Free energy of a mixed-spin Heisenberg cluster on a wheel of 5 spokes

Quantum spins a of size 3/2 and b, c, d, e, f of size 1/2 have H = ΣJ S·S′ = a·b + a·c + a·d + a·e + a·f − (b·c + b·f + c·d + d·e + e·f). With ħ and Boltzmann's constant 1, bound F = −T ln Z at T = 1.

Bounds are rounded outwards (lower ones down, upper ones up), and the gaps between them come from the printed numbers.

There are 4 × 2⁵ = 128 states. With X = S(S + 1) = 15/4 and 3/4, the means mₙ of Hⁿ over them are m₁ = 0, m₂ = ΣJ²XX′/3 = (5×(3/4)×(15/4) + 5×(3/4)²)/3 = 45/8 and, with five triangles, abc, abf, acd, ade and aef, m₃ = (2/3)ΣΠ(JX) − ΣJ³XX′/6 = (2/3)(−5×135/64) − (45/4)/6 = −285/32. Exact integer traces give the next ones as 2775/32, −5715/16, 608295/256, −13707225/1024.

Adding angular momenta, a·(b + c + d + e + f) ≥ −21/4, −c·(b + d) ≥ −1/2, −f·(b + e) ≥ −1/2 and −d·e ≥ −1/4, so H ≥ −13/2. Likewise a·(b + c + d + e + f) ≤ 15/4, −c·(b + d) ≤ 1, −f·(b + e) ≤ 1 and −d·e ≤ 3/4, so H ≤ 13/2.

Z/128 is the mean over the spectrum of φ(x) = exp(−x), whose derivatives alternate in sign. A Gauss, Radau or Lobatto rule replaces the spectrum by a few weighted nodes with the same first K moments. It fixes none, one or both of those two ends as nodes, and the others are the roots of an orthogonal polynomial. By Hermite's remainder it overestimates Z if it has a node at −13/2, and otherwise underestimates it.
K = 2: Radau gives (45/383) φ(−13/2) + (338/383) φ(45/52) ≈ 78.15 + 0.37, so F ≥ −9.216.
   Radau gives (338/383) φ(−45/52) + (45/383) φ(13/2) ≈ 2.097 + 0.0002, so F ≤ −5.592.
K = 3: Lobatto gives 0.08220 φ(−13/2) + 0.8681 φ(285/1172) + 0.04972 φ(13/2) ≈ 54.67 + 0.68 + 7×10⁻⁵, so F ≥ −8.866.
   Gauss, from the roots of 24x² + 38x − 135, gives 0.34169 φ(−3.2920) + 0.6583 φ(1.709) ≈ 9.190 + 0.119, so F ≤ −7.083.
K = 4: Radau, from the roots of 10112x² − 2172x − 41145, gives 0.03932 φ(−13/2) + 0.4426 φ(−1.913) + 0.5181 φ(2.127) ≈ 26.15 + 3.00 + 0.06, so F ≥ −8.227.
   Radau, from the roots of 18016x² + 46708x − 85605, gives 0.26110 φ(−3.8324) + 0.7228 φ(1.240) + 0.01607 φ(13/2) ≈ 12.056 + 0.209 + 2×10⁻⁵, so F ≤ −7.358.
K = 5: Lobatto, from the roots of 114452x² + 42932x − 482115, gives 0.034526 φ(−13/2) + 0.38945 φ(−2.249) + 0.57149 φ(1.873) + 0.0045341 φ(13/2) ≈ 22.96 + 3.69 + 0.09 + 7×10⁻⁶, so F ≥ −8.139.
   Gauss, from the roots of 33568x³ + 139088x² − 297284x − 483405, gives 0.09225033 φ(−5.301587) + 0.4643 φ(−1.168) + 0.4434 φ(2.326) ≈ 18.510 + 1.493 + 0.043, so F ≤ −7.850.
K = 6: Radau, from the roots of x³ + 1.2217x² − 8.2286x − 2.5123, gives 0.02643 φ(−13/2) + 0.1854 φ(−3.416) + 0.4155 φ(−0.2955) + 0.3727 φ(2.489) ≈ 17.58 + 5.64 + 0.56 + 0.03, so F ≥ −8.023.
   Radau, from the roots of x³ + 4.92073x² − 6.84105x − 18.0940, gives 0.074011 φ(−5.5658) + 0.4340 φ(−1.509) + 0.4904 φ(2.154) + 0.001616 φ(13/2) ≈ 19.34 + 1.96 + 0.06 + 2×10⁻⁶, so F ≤ −7.913.

Twenty traces took <0.01 s. Gaps are relative to −T ln 128 − F, which is 3.15 at the last row's midpoint, and K = 11 is skipped.
K | F ≥ | F ≤ | gap
6 | −8.023 | −7.913 | 3.5%
7 | −8.013 | −7.990 | 0.73%
8 | −8.0045 | −7.9974 | 0.23%
9 | −8.00412 | −8.00339 | 0.023%
10 | −8.00387 | −8.00367 | 0.0063%
12 | −8.0038505 | −8.0038464 | 0.00013%
13 | −8.00385027 | −8.00385006 | 6.7×10⁻⁶%
For the lower bound at K = 6, the bond-by-bond floor −15/2 gives −8.103.

The susceptibility has χT = tr M²e^(−H/T)/Z, with M = ΣSᶻ. The same rules bound that trace, on the spectrum weighted by M², and it is divided by the opposite bound on Z. The mean of M² over all states is ΣX/3 = 5/2, that of M²H is (2/9)ΣJXX′ = 5/2, and higher powers of H give 25/2, 65/8, 7875/64, −49635/256. With K = 12:
T | F ≥ | F ≤ | χT ≥ | χT ≤
4 | −20.194 | −20.193 | 1.862 | 1.863
2 | −11.364 | −11.363 | 1.347 | 1.348
1 | −8.004 | −8.003 | 0.889 | 0.890
1/2 | −7.071 | −7.070 | 0.699 | 0.701
1/4 | −6.775 | −6.772 | 0.65 | 0.68